Free energy of the Ising model with four-spin terms on the square–octagon lattice

The infinite square–octagon lattice has sites A, B, C and D in each cell (x,y). The bonds are A–B, A–C, A–D(0,−1), B–C(−1,0), B–D, C–D and their translates, where a bare letter means cell 0. Each site has a spin + or −, and δᵢⱼ is 1 for equal spins and 0 otherwise. Likewise tᵢⱼₖₗ = 1 marks four spins whose product is +. The Boltzmann weight has a factor 6^δᵢⱼ for each bond and (1/3)^(tᵢⱼₖₗ) for each set of four sites that form a ring of bonds. Z sums these weights on a box of N sites with free boundaries. Bound p = lim (ln Z)/N, which is −βf per site.

Bounds are rounded outwards (lower ones down, upper ones up), and the gaps between them come from the printed numbers.

Give the states +, − independent probabilities (1/62, 61/62) on every site. By Gibbs–Bogoliubov, p is at least any state's entropy plus its mean log weight, here 0.08256 + 1.45239 ln 6 + 0.23463 ln(1/3), so p ≥ 2.4271.

Order the sites by y, then x, then letter, and write the weight as a product of one factor W per site, which depends on that site and on a few earlier ones, its shield. Summing over the last site turns its W into a number R(shield), and so on backwards, so each site multiplies Z by between min R and max R. Moving a positive factor from some sites in one W to their translates in another leaves p unchanged, and can make R more even. Each site is numbered 0, and its shield 1, 2, … is the first k of its list, but always includes those before the semicolon, with which it interacts.
A: D(0,−1); C(−1,0), D(1,−1), D(−1,0), D(2,−1), D(3,−1), D(−2,0), D(4,−1), D(−3,0), D(5,−1)
B: A, C(−1,0); D(1,−1), D(−1,0), D(2,−1), D(−2,0), D(3,−1), D(−3,0), D(4,−1), D(−4,0)
C: A; B, D(1,−1), D(2,−1), D(−1,0), D(3,−1), D(−2,0), D(4,−1), D(−3,0), D(5,−1)
D: C, B, A; D(−1,0), D(−2,0), D(1,−1), D(2,−1), D(−3,0), D(3,−1), D(−4,0)
Shield states are listed up to reversing all spins.

With nothing moved, only the sites that interact with site 0 matter.
A: W = 6^δ₀₁, and R = 6 + 1 = 7 always.
B: W = 6^(δ₀₁ + δ₀₂), so R(++) = 36 + 1 = 37, R(+−) = 2×6 = 12.
C: W = 6^δ₀₁, and R = 6 + 1 = 7 always.
D: W = 6^(δ₀₁ + δ₀₂) · (1/3)^(t₀₁₂₃), so R(+++) = 12 + 1 = 13, R(++−) = 36 + 1/3 = 109/3, R(+−+) = R(+−−) = 6 + 2 = 8.
Hence 7 × 12 × 7 × 8 ≤ e^(4p) ≤ 7 × 37 × 7 × 109/3, and 2.114 ≤ p ≤ 2.774.

At k = 1, move factors from 2,3 of D to 0,1 of B and 1,3 of D to 0,1 of C.
A: W = 6^δ₀₁, and R = 6 + 1 = 7 always.
B: W = 6^(δ₀₁ + δ₀₂) · (3/5)^δ₀₁, so R(++) = 108/5 + 1 = 113/5, R(+−) = 18/5 + 6 = 48/5.
C: W = 6^δ₀₁ · (3/5)^δ₀₁, and R = 18/5 + 1 = 23/5 always.
D: W = 6^(δ₀₁ + δ₀₂) · (1/3)^(t₀₁₂₃) · (5/3)^(δ₁₃ + δ₂₃), so R(+++) = 100/3 + 25/9 = 325/9, R(++−) = 36 + 1/3 = 109/3, R(+−+) = R(+−−) = 10 + 10/3 = 40/3.
Hence 7 × 48/5 × 23/5 × 40/3 ≤ e^(4p) ≤ 7 × 113/5 × 23/5 × 109/3, and 2.080 ≤ p ≤ 2.546.

At k = 2, move factors from 1,2 of B to 0,2 of A; 1,2 of C to 1,0 of B; 2,3 of D to 0,1 of B; 1,2 of D to 0,2 of C and 1,3 of D to 0,1 of C.
A: W = 6^δ₀₁ · 3^δ₀₂, so R(++) = 18 + 1 = 19, R(+−) = 6 + 3 = 9.
B: W = 6^(δ₀₁ + δ₀₂) · (1/3)^δ₁₂, so R(++) = 12 + 1/3 = 37/3, R(+−) = 2×6 = 12.
C: W = 6^δ₀₁ · (3/5)^(δ₀₁ + δ₁₂) · (8/3)^δ₀₂, so R(++) = 144/25 + 3/5 = 159/25, R(+−) = 18/5 + 8/3 = 94/15.
D: W = 6^(δ₀₁ + δ₀₂) · (1/3)^(t₀₁₂₃) · (5/3)^(δ₁₃ + δ₂₃) · (3/8)^δ₁₂, so R(+++) = 25/2 + 25/24 = 325/24, R(++−) = 27/2 + 1/8 = 109/8, R(+−+) = R(+−−) = 10 + 10/3 = 40/3.
Hence 9 × 12 × 94/15 × 40/3 ≤ e^(4p) ≤ 19 × 37/3 × 159/25 × 109/8, and 2.276 ≤ p ≤ 2.480.

At k = 3, move factors from 1,2 of A to 3,0 of C; 1,2 of B to 0,2 of A; 1,3 of C to 0,3 of A; 1,2 of C to 1,0 of B; 2,3 of C to 0,3 of B; 2,3 of D to 0,1 of B; 1,2 of D to 0,2 of C and 1,3 of D to 0,1 of C.
A: W = 6^δ₀₁ · (7/13)^δ₁₂ · (11/4)^δ₀₂ · (4/3)^δ₀₃, so R(+++) = 154/13 + 7/13 = 161/13, R(++−) = 231/26 + 28/39 = 749/78, R(+−+) = 8 + 11/4 = 43/4, R(+−−) = 6 + 11/3 = 29/3.
B: W = 6^(δ₀₁ + δ₀₂) · (4/11)^δ₁₂ · (16/13)^δ₀₃, so R(+++) = 2304/143 + 4/11 = 2356/143, R(++−) = 144/11 + 64/143 = 176/13, R(+−+) = R(+−−) = 96/13 + 6 = 174/13.
C: W = 6^δ₀₁ · (13/7)^δ₀₃ · (3/4)^δ₁₃ · (3/5)^(δ₀₁ + δ₁₂) · (13/16)^δ₂₃ · (19/7)^δ₀₂, so R(+++) = 6.635 + 0.366 = 7.001, R(++−) = 5.863 + 1.114 = 6.977, R(+−+) = 5.014 + 2.036 = 7.050, R(+−−) = 2.925 + 4.096 = 7.021.
D: W = 6^(δ₀₁ + δ₀₂) · (1/3)^(t₀₁₂₃) · (5/3)^(δ₁₃ + δ₂₃) · (7/19)^δ₁₂, so R(+++) = 700/57 + 175/171 = 2275/171, R(++−) = 252/19 + 7/57 = 763/57, R(+−+) = R(+−−) = 10 + 10/3 = 40/3.
Hence, rounding outwards, 749/78 × 174/13 × 6.977 × 2275/171 ≤ e^(4p) ≤ 161/13 × 2356/143 × 7.050 × 763/57, and 2.346 ≤ p ≤ 2.467.

Next, arbitrary moved factors are optimized for each side separately, the lower one by a local search, which tries breaking the symmetry only up to k = 8. The upper bound is then the Markov entropy decomposition, which replaces the entropy per site by that of a site given its shield. Gaps are relative to Δ = p − 1.8996, the gain over uniformly random states, which is 0.535 at the midpoint of the best bounds.
k | shield states | p ≥ | p ≤ | gap/Δ | time
1 | 8 | 2.431 | 2.526 | 18% | 0.3 s
2 | 10 | 2.433 | 2.478 | 8.4% | 0.3 s
3 | 16 | 2.433 | 2.455 | 4.1% | 0.3 s
4 | 32 | 2.433 | 2.448 | 2.8% | 0.4 s
6 | 128 | 2.4338 | 2.4388 | 0.93% | 0.8 s
8 | 512 | 2.4338 | 2.4361 | 0.43% | 4 s
10 | 2,048 | 2.4338 | 2.4350 | 0.22% | 13 s

The table's best lower bound uses factors that break the symmetry as the product state does. The symmetric ones found give only 2.407. At k = 8, the upper bound is 2.774 with nothing moved, no better with one-site factors, 2.4387 with pairs, no better with triples and 2.4361 with four-site factors, as with all factors.

The local distribution that attains the k = 10 upper bound has, uncertified, ⟨δᵢⱼ⟩ = 0.945 and ⟨tᵢⱼₖₗ⟩ = 0.894, against 0.968 and 0.939 in the product state. With the weight (1/3)^(tᵢⱼₖₗ) changed to w^(tᵢⱼₖₗ), w = 5/18 gives p ≤ 2.3949 and w = 2/5 gives p ≤ 2.4763. As p is convex in ln w, with slope (1/4)⟨tᵢⱼₖₗ⟩, chords to p ≥ 2.4338 prove 0.853 ≤ ⟨tᵢⱼₖₗ⟩ ≤ 0.933, averaged over rings.